The transverse-field Ising model on an open chain of 8, at Γ = 1

With Pauli matrices on 8 sites, H = C − Γ Σ Xᵢ and C = Σ J ZᵢZⱼ over 7 bonds:
J = 2 on 3–4, 5–6
J = 1 on 1–2, 2–3, 4–5, 6–7, 7–8
Bound the lowest energy E₀.

Bounds are rounded outwards (lower ones down, upper ones up), and the values g(b) are rounded down before they are summed. Errors come from the printed bounds.

C is least, −9, in 2 configurations, such as {1,3,5,7} down. So −9 − 8×1 = −17 ≤ E₀ ≤ −9. Give each site half of its bonds' energy, of size at most ½Σ|J|. Xᵢ anticommutes with that, so E₀ ≥ −2×√(1² + 0.5²) − 2×√(1² + 1²) − 4×√(1² + 1.5²) ≥ −12.276.

No off-diagonal element is positive, so E₀ ≥ min Hψ/ψ over configurations, for any ψ > 0 (Barta). Take ψ = r^(C/2) with r = 0.663. If flipping site i raises C by 2bᵢ, then Hψ/ψ = Σ g(bᵢ) with g(b) = −b/2 − 0.663ᵇ, which is at least −1.792 at b = 3, −1.44 at 2, −1.163 at 1, −1 at 0, −1.009 at −1, −1.275 at −2, −1.932 at −3. The worst configuration at each value of C:
C | configurations | down spins of the worst | Hψ/ψ
−9 | 2 | {1,3,5,7} | 4g(3) + 2g(2) + 2g(1) ≥ −12.374
−7 | 10 | {2,4,6} | 4g(3) + g(2) + g(1) + g(0) + g(−1) ≥ −11.78
−5 | 24 | {1,3,5} | 3g(3) + g(2) + 2g(1) + g(−1) + g(−2) ≥ −11.426
−3 | 40 | {1,5,7} | 2g(3) + g(2) + 2g(1) + g(0) + g(−1) + g(−3) ≥ −11.291
−1 | 52 | {2,3,4,5,7} | g(3) + g(2) + 3g(1) + g(0) + 2g(−3) ≥ −11.585
1 | 52 | {1,3} | g(3) + g(2) + 2g(1) + g(−1) + g(−2) + 2g(−3) ≥ −11.706
3 | 40 | {1,7} | g(2) + 2g(1) + g(0) + g(−1) + 3g(−3) ≥ −11.571
5 | 24 | {2…7} | 2g(1) + 2g(0) + 4g(−3) ≥ −12.054
7 | 10 | {1} | g(1) + g(0) + g(−1) + g(−2) + 4g(−3) ≥ −12.175
9 | 2 | {} | 2g(−1) + 2g(−2) + 4g(−3) ≥ −12.296
So Barta's bound is E₀ ≥ −12.374.

The eigenvector certifies −11.29031 ≤ E₀ ≤ −11.29030. It has mean X ≈ 0.60, and weight ≈ 0.39 on the 2 minima of C. Optimized Barta and Rayleigh bounds, with sizes counted after symmetry, and errors from that upper end relative to the 2.2903 that it gains below −9:
  log ψ ∝ C (1 parameter): −12.363 (47%) and −11.011 (12%)
  a weight per bond (4 parameters): −12.176 (39%) and −11.047 (11%)
  + ZᵢZⱼ at distance 2 (7 parameters, 0.1 s): −11.606 (14%) and −11.227 (2.8%)
  + all ZᵢZⱼ (16 parameters): −11.434 (6.3%) and −11.276 (0.62%)
  + any function of each bᵢ (16 parameters): −11.434 (6.3%) and −11.276 (0.62%)
Minimizing ⟨H⟩ subject only to ⟨O†O⟩ ≥ 0 needs no enumeration. It gives −11.560 (12%; 52 moments) with O spanned by 1 and single Paulis, −11.560 (12%; 82 moments) with bond ZZ too and −11.317 (1.2%; 349 moments, 0.2 s) with all bond strings.

The two simple lower bounds at other fields, each retuned:
Γ | anticommutation ≥ | r | Barta ≥ | E₀ ≤
0.25 | −9.27 | 0.42 | −9.38 | −9.13
3 | −25.83 | 0.8507 | −25.84 | −25.08
10 | −80.58 | 0.9514 | −80.58 | −80.32